The 5gσ level of FB¹³⁺ at R = 4 bohr

An electron in ℝ³ has H = −½Δ − 9/r_A − 5/r_B in atomic units, with A and B fixed 4 apart. In ξ = (r_A+r_B)/4 and η = (r_B−r_A)/4, 5gσ has axial angular momentum m = 0, no node in ξ and 4 nodes in η. We enclose the 5gσ eigenvalue E.

Bounds are rounded outwards (lower ones down, upper ones up). Gaps and percentages come from the printed numbers, unless stated otherwise.

At R = 0 the level is the 5g state of charge 14, at −98/25. 1sσ, 2pσ, 3dσ, 4fσ and 5gσ never cross, so at large R they end at −81/2 (n = 1 on A), −25/2 (n = 1 on B), −81/8 (n = 2 on A), −9/2 (n = 3 on A) and −25/8 (n = 2 on B), 5gσ with parabolic numbers n₁ = 0, n₂ = 1. The multipole series −25/8 − 9/R − 27/(5R²) − 54/(25R³) estimates −5.746, without proof.

With E = −(1/8)p², 2r_Ar_B(H−E) splits into
X = −∂(ξ²−1)∂ + p²(ξ²−1) − 56ξ on ξ > 1 and Y = −∂(1−η²)∂ + p²(1−η²) − 16η on |η| < 1.
Let α be X's lowest eigenvalue, and β Y's fifth. Both grow with p, and they cancel at the p of 5gσ. So any p and λ with α ≥ λ ≥ −β prove E ≥ −(1/8)p², and the reverse inequalities prove the reverse.

For a lower bound take p = 6.8 and λ = −46.05, and put ν = 56/2p = 70/17 and x = 13.6(ξ−1). Expand in Laguerre functions, f = e^(−x/2) Σ cₖLₖ(x). X is the diagonal 27.2(k+1/2) − ν(ν−1) − 56, plus D†D with D = x d/dx + x/2 − 53/17. D†D is a sum of squares that link neighbouring k. Dropping the squares that reach k ≥ 2 can only lower X + 46.05. It leaves a diagonal tail ≥ 45.2 and this form, exact in the proof and rounded here:
−9.187c₀² + 18.01c₁² + (3.118c₀ + c₁)².
Gaussian elimination, here and below on the exact form, gives the pivots 0.532 (c₀), 0.755 (c₁). Each negative one counts an eigenvalue under λ, and with no negative pivot, α ≥ −46.05.

On series Σ (2l+1)uₗPₗ(η) of Legendre polynomials, Y − 46.05 has the form Σ [(2l+1)(l²+l−62.05)uₗ² + 16(l+1)(uₗ−uₗ₊₁)² + 46.24(l+1)(l+2)(uₗ−uₗ₊₂)²/(2l+3)]. Dropping the squares that reach l ≥ 10 leaves a tail ≥ 47.95 and this symmetric 10×10 band matrix:
l | diagonal | to l+1 | to l+2 | pivot
0 | −15.22 | −16 | −30.83 | −15.2
1 | −76.66 | −32 | −55.49 | −59.8
2 | −90.15 | −48 | −79.27 | −27.7
3 | −80.11 | −64 | −102.8 | 55.7
4 | −29.07 | −80 | −126.1 | 98.5
5 | 75.60 | −96 | −149.4 | −147
6 | 246.1 | −112 | −172.6 | 88.3
7 | 494.5 | −128 | −195.8 | 558
8 | 613.8 | −144 | – | 114
9 | 870.9 | – | – | 253
With 4 negative pivots, β ≥ 46.05 and E ≥ −(1/8)(6.8)² ≥ −5.780.

For an upper bound keep every square, but set the coefficients with k ≥ 2 or l ≥ 10 to zero, which can only raise α and β. At p = 6.75, λ = −46 and ν = 112/27, X + 46 gives
−9.559c₀² + 17.44c₁² + (3.148c₀ + c₁)² + (2.148c₁)²,
which is about −2.1 at (c₀, c₁) = (6, −1), so α < −46. Y − 46 gives Σ [(2l+1)(l²+l−62)uₗ² + 16(l+1)(uₗ−uₗ₊₁)² + 45.5625(l+1)(l+2)(uₗ−uₗ₊₂)²/(2l+3)]:
l | diagonal | to l+1 | to l+2 | pivot
0 | −15.63 | −16 | −30.38 | −15.6
1 | −77.33 | −32 | −54.68 | −60.9
2 | −91.52 | −48 | −78.11 | −32.5
3 | −82.08 | −64 | −101.3 | 35.6
4 | −31.63 | −80 | −124.3 | 87.3
5 | 72.45 | −96 | −147.2 | −258
6 | 242.4 | −112 | −170.1 | 65.8
7 | 490.2 | −128 | −193.0 | 401
8 | 827.9 | −144 | – | −18.2
9 | 1268 | – | – | 7454
With 5 negative pivots, β < 46 and E < −5.695.

Keeping N Laguerre and L Legendre terms, and tuning p, gives these bounds on E. The spreads are the distances between the two bounds on α, and on β, at the true p.
N | L | α spread | β spread | lower | upper | gap/(−E) | time
0 | 0 | – | – | −84.8 | none | – | 6 ms
2 | 6 | 0.1 | 15 | −10.4 | −5.0 | 94% | 9 ms
2 | 8 | 0.1 | 2 | −5.93 | −5.63 | 5.2% | 8 ms
2 | 10 | 0.1 | 0.2 | −5.770 | −5.718 | 0.91% | 8 ms
3 | 12 | 0.0002 | 0.005 | −5.72492 | −5.72405 | 0.015% | 9 ms
3 | 14 | 0.0002 | 5×10⁻⁵ | −5.724167 | −5.724126 | 0.00072% | 8 ms
4 | 16 | 5×10⁻⁹ | 2×10⁻⁷ | −5.724130719 | −5.724130675 | 7.7×10⁻⁷% | 9 ms
The first row, with no squares, solves 2p + 28/p − 784/p² = 52. With long cuts but one whole group of squares omitted, the bound is −37.9 without p²(1−η²) (562% too low), −7.65 without 16(1−η) (34% too low) and −7.05 without D†D (23% too low). The estimate −5.746 was 0.38% too low.

Uncertified, the eigenfunctions of X and Y for 5gσ have ⟨ξ⟩ = 1.097, ⟨ξ²⟩ = 1.213, ⟨η⟩ = −0.441 and ⟨η²⟩ = 0.489. So ⟨1/r_A⟩ = (1/2)(1.097 − 0.441)/(1.213 − 0.489) = 0.453, ⟨1/r_B⟩ = (1/2)(1.097 + 0.441)/(1.213 − 0.489) = 1.06. Their unrounded values give ⟨−½Δ⟩ = 3.67 and, by the virial theorem, dE/dR = 0.51.

Changing B's charge at R = 4, cuts that reach a gap of 0.01% before rounding give:
Z_B | p | N | L | E
0 | 3.6 | 4 | 13 | [−1.6201, −1.6199]
1.25 | 4.6 | 4 | 13 | [−2.6763, −2.6762]
2.5 | 5.4 | 3 | 13 | [−3.6470, −3.6467]
3.75 | 6.0 | 3 | 13 | [−4.5379, −4.5376]
5 | 6.8 | 3 | 13 | [−5.7243, −5.7241]
6.25 | 7.3 | 3 | 13 | [−6.6055, −6.6051]
7.5 | 7.5 | 3 | 13 | [−7.1071, −7.1067]